A one-dimensional cluster ABC with contact forces

The real line holds one particle A of mass 5, one particle B of mass 1 and a fixed centre C. H = Σpᵢ²/2mᵢ + Σgᵢⱼδ(xᵢ − xⱼ) over three pairs (ħ = 1), where g(AB) = −1, g(AC) = −1 and g(BC) = −1. Is ABC stable, and where is the bottom E of its spectrum?

Decimal bounds, including those on the margin of stability, are rounded outwards (lower ones down, upper ones up). Percentages come from the printed bounds.

A pair of reduced mass μ has the cusp exp(−κ|x|), with κ = −μg: κ(AB) = 1 × 5/6 = 5/6, κ(AC) = 1 × 5 = 5 and κ(BC) = 1 × 1 = 1. So AB is bound at −½ × 5/6 × 1 = −5/12, AC is bound at −½ × 5 × 1 = −5/2 and BC is bound at −½ × 1 × 1 = −1/2.

Share each particle's kinetic energy equally among its attractive pairs (two for A, two for B), which then have reduced masses μ(AB) = 5/3, μ(AC) = 10 and μ(BC) = 2. That gives E ≥ −Σμg²/2 = −41/6 ≥ −6.8334.

Barta: E is at least the least Hψ/ψ of any positive ψ. The product ψ of the three cusps cancels every δ, and decays in each gap at the rate a = Σκ of the pairs spanning it. With vᵢ = −∂ᵢ ln ψ/mᵢ, the three orderings up to reflection have
ordering | a | v | Hψ/ψ = −Σ½mv² | probability
ABC | 35/6, 6 | −7/6, −1/6, 0 | −245/72 − 1/72 = −41/12 | 11/82
ACB | 35/6, 11/6 | −7/6, 0, 11/6 | −245/72 − 121/72 = −61/12 | 18/41
BAC | 11/6, 6 | −11/6, −5/6, 0 | −121/72 − 125/72 = −41/12 | 35/82
The least value, in ACB, proves E ≥ −61/12 ≥ −5.0834. The probabilities go as 1/Πa, and averaging gives E ≤ −2041/492 ≤ −4.1483.

The v need not be a gradient. Squaring ∂ᵢ + mᵢvᵢ proves E ≥ −max Σ½mv² whenever the separation speeds of two neighbours, before and after their exchange, add up to at least −2g: 2 for AB, 2 for AC and 2 for BC. The centre C keeps v = 0. The optimum rounds to this, with v reversed and negated in mirror images.
ordering | v | Σ½mv²
ABC | −1.29, −0.34, 0 | 4.21805
ACB | −1.06, 0, 1.66 | 4.1868
BAC | −1.99, −0.94, 0 | 4.18905
In ACB, for instance, AC has 1.06 + 0.94 = 2 with CAB and CB has 1.66 + 0.34 = 2 with ABC. Hence E ≥ −4.21805.

For an upper bound, let the rate in a gap depend freely on the two groups that it separates: a = 5.7 for A–BC, 1.8 for B–AC and 6.2 for C–AB.
ordering | probability, rounded to sum to 1 | v | Σ½mv² | contacts Σga
ABC | 0.1314 | −1.14, −0.5, 0 | 3.374 | −5.7 − 6.2 = −11.9
ACB | 0.4525 | −1.14, 0, 1.8 | 4.869 | −5.7 − 1.8 = −7.5
BAC | 0.4161 | −1.8, −0.88, 0 | 3.556 | −1.8 − 6.2 = −8
The unrounded entries give E ≤ −4.1598, and sums of 3, 8 and 24 such functions give −4.1647, −4.1730 and −4.1750 (0.62 s).

Against E ≤ −4.1750, relative gaps are 64% for shared kinetic energy, 22% for Barta and 0.40% for the unrounded v, whose bound is −4.1915 (7 ms). Uncertified, the optimum's multipliers (and the trial state) give probability 0.491 (0.471) to ACB, 0.389 (0.402) to BAC and 0.120 (0.127) to ABC, while ⟨δ⟩ is 1.55 (1.52) for AB, 5.20 (5.21) for AC and 1.63 (1.62) for BC.

Thresholds are −5/2 for B + AC, −1/2 for A + BC and −5/12 for C + AB. So ABC is stable, by at least 1.6750 and at most 1.6915, against B + AC.